Densest packings on the triangular bilayer that avoid given separations

The infinite triangular bilayer consists of the integer points (x, y, z) with z = 0 or 1, with metric R² = x² + xy + y² + z². Each site has an occupation n = 0 or 1. Pairs fall into symmetry classes, and no two particles may form a pair of an excluded class.

class | R² | example | pairs per site
1 | 1 | (0,0,0) to (1,0,0), Δz = 0 | 3
1′ | 1 | (0,0,0) to (0,0,1), Δz = ±1 | 1/2
2 | 2 | (0,0,0) to (1,0,1) | 3
3 | 3 | (0,0,0) to (1,1,0) | 3

Bound the greatest density θ of this hard-core gas, over all configurations, when the excluded classes are {1}, {1, 1′}, {1, 1′, 2} or {1, 1′, 2, 3}.

An inequality that holds in every state of a small cluster can be averaged over all the cluster's symmetry images. That makes it a linear constraint on θ = ⟨n⟩ in any configuration, periodic or not. Below, a, b, c, … are the values on a cluster's sites, in order, and brackets give the classes of their pairs.

Excluding {1}.
On the pair a (0,0,0), b (1,0,0) [excluded], ⟨(1−a)(1−b)⟩ = 1 − 2θ ≥ 0. Hence θ ≤ 1/2.
On the equilateral triangle a (0,0,0), b (1,0,0), c (0,1,0) [all pairs excluded], only one particle fits, so 1 − 3θ ≥ 0. Hence θ ≤ 1/3.
With particles only where x − y − z ≡ 0 mod 3 (6-site cell), θ = 1/3 is attained.

Excluding {1, 1′}. The bound θ ≤ 1/3 still holds.
With the same packing, θ = 1/3 is attained.

Excluding {1, 1′, 2}.
On a (0,0,0), b (1,0,0), c (0,1,0), d (0,0,1), e (1,0,1), f (0,1,1) [all pairs excluded], only one particle fits, so 1 − 6θ ≥ 0. Hence θ ≤ 1/6.
With particles only at (0,0,0), with periods (1,1,0), (−1,2,0) (6-site cell), θ = 1/6 is attained.

Excluding {1, 1′, 2, 3}.
On a (1,−1,0), b (0,0,0), c (1,0,0), d (2,0,0), e (0,1,0), f (1,1,0), g (0,0,1), k (1,0,1), l (2,0,1), m (0,1,1), o (1,1,1), add these lines, whose means follow the arrows:
  a − (b + c + d + e + f + g + k + m + o) → −8θ
  bd − af → 0, in a further class 4, with R² = 4
  bo + dm + fg − am − 2al → 0, in a further class 4′, with R² = 4
  dg − ao → 0, in a further class 5, with R² = 5
Over 24 allowed states the least sum is −1, so 1 − 8θ ≥ 0. Hence θ ≤ 1/8.
With particles only at (0,0,0), with periods (2,0,0), (0,2,0) (8-site cell), θ = 1/8 is attained.

excluded classes | sites in the largest cluster that the bound uses | upper bound | packing's density | gap relative to that density
{1} | 3 | 1/3 | 1/3 | 0
{1, 1′} | 3 | 1/3 | 1/3 | 0
{1, 1′, 2} | 6 | 1/6 | 1/6 | 0
{1, 1′, 2, 3} | 11 | 1/8 | 1/8 | 0